Temple's bound for an excited level of the bare nuclei of H₂S with one electron, SH₂¹⁷⁺

Nuclei 1–3, of charges 1, 16, 1, are fixed in the xy plane with R₁₂ = 2.5, R₂₃ = 2.5 and an angle of 92° at 2, which the x axis bisects. An electron in ℝ³, at distances r₁, r₂, r₃ from them, has H = −½Δ − 1/r₁ − 16/r₂ − 1/r₃ in atomic units. We enclose the lowest level E that transforms like y under C₂v, about the centroid, from a trial function's mean ⟨H⟩ and variance σ².

Bounds are rounded outwards (lower ones down, upper ones up), and gaps come from the printed numbers. Each basis's ⟨H⟩ and Eckart's numerator are rounded up, and ρ and Eckart's denominator down.

The point group C₂v makes the sites within {1,3} equivalent. The distances, which the sums use unrounded, are
site | to 1 | to 2 | to 3 | others' charge/distance, summed
1 | 0 | 2.5 | 3.60 | 6.68
2 | 2.5 | 0 | 2.5 | 0.800

All trial functions below have E's symmetry. If ρ is at most the next level of that symmetry, then ⟨(H−E)(H−ρ)⟩ ≥ 0, so E ≥ ⟨H⟩ − σ²/(ρ − ⟨H⟩) once ⟨H⟩ < ρ. Birman–Schwinger with N Sturmian shells on each of the 3 sites and a bounded tail certifies these floors under the first three such levels:
N | lowest | second | third | time
2 | −37.6 | −22.3 | −19.1 | 20 ms
4 | −35.3 | −16.5 | −16.5 | 10 ms
6 | −34.4 | −15.9 | −15.8 | 20 ms
8 | −33.9 | −15.6 | −15.5 | 50 ms
12 | −33.3 | −15.4 | −15.2 | 0.4 s
17 | −32.99 | −15.21 | −15.04 | 5.2 s
So take ρ = −15.3.

Now give each site Gaussians with exponents 0.6×2.5ʲ, j = 0–32 for s, 0–16 for p, 0–7 for d and 2–5 for f, and keep their combinations of that symmetry; the interval integrals take 1.9 s. Temple uses the Ritz vector, and Lehmann's bound is Temple's maximized over the basis, which grows in j or in angular momentum, whichever gives the smaller σ². The split is the percentage of σ² within 0.015 of a site, from 0.015 to 0.15, and beyond 0.15 (uncertified).
basis | size | ⟨H⟩ | σ² ≤ | split | Temple | Lehmann | its gap/(−E)
s, j≤4 | 5 | −6.954 | 3.23 | 2/3/95 | none | none | –
s, j≤7 | 8 | −6.954 | 3.12 | 2/<1/98 | none | none | –
s, j≤11 | 12 | −6.954 | 3.08 | <1/1/99 | none | none | –
sp, j≤11 | 48 | −32.80108 | 0.113 | 42/2/56 | −32.8076 | −32.8072 | 0.019%
sp, j≤16 | 68 | −32.80108 | 0.0659 | 1/3/96 | −32.8049 | −32.8047 | 0.011%
spd, j≤16 | 100 | −32.80117 | 0.0644 | 1/3/96 | −32.8049 | −32.8047 | 0.011%
spdf, j≤16 | 124 | −32.80117 | 0.0644 | 1/3/96 | −32.8049 | −32.8047 | 0.011%
spdf, j≤21 | 129 | −32.80117 | 0.0644 | 1/3/96 | −32.8049 | −32.8047 | 0.011%
spdf, j≤26 | 134 | −32.80117 | 0.0644 | 1/3/96 | −32.8049 | −32.8047 | 0.011%
spdf, j≤32 | 140 | −32.80117 | 0.0644 | 1/3/96 | −32.8049 | −32.8047 | 0.011%
In the last row Temple's bound is 0.0644/17.5 ≈ 0.0037 under ⟨H⟩, and beats the Sturmian floor −32.99.

Leaving out some of the 140 functions moves the two unrounded bounds as follows:
left out | ⟨H⟩ rises by | Lehmann falls by
j>11 | 2.2×10⁻⁷ | 0.0025
exponents up to 1.5 | 0.00029 | 8.6×10⁻⁵
p | 18 | no bound is left
d | 8.7×10⁻⁵ | 2.6×10⁻⁵
f | 1.0×10⁻⁶ | 6.0×10⁻⁷
those on {1,3} | 3.3×10⁻⁵ | 2.0×10⁻⁵
those on {2} | 23 | no bound is left

With ρ = −22.3 from N = 2, Temple's last gap would be 0.0061 in place of 0.0037. Lehmann's method can't use the third floor, −15.1, as the second Ritz value, −15.10, isn't clearly under it. By Eckart's inequality, at most (⟨H⟩ − E)/(ρ − E) ≤ 0.0036/17.5 ≤ 0.00021 of the last Ritz vector's squared norm lies outside the true state. Altogether −32.8047 ≤ E ≤ −32.80117.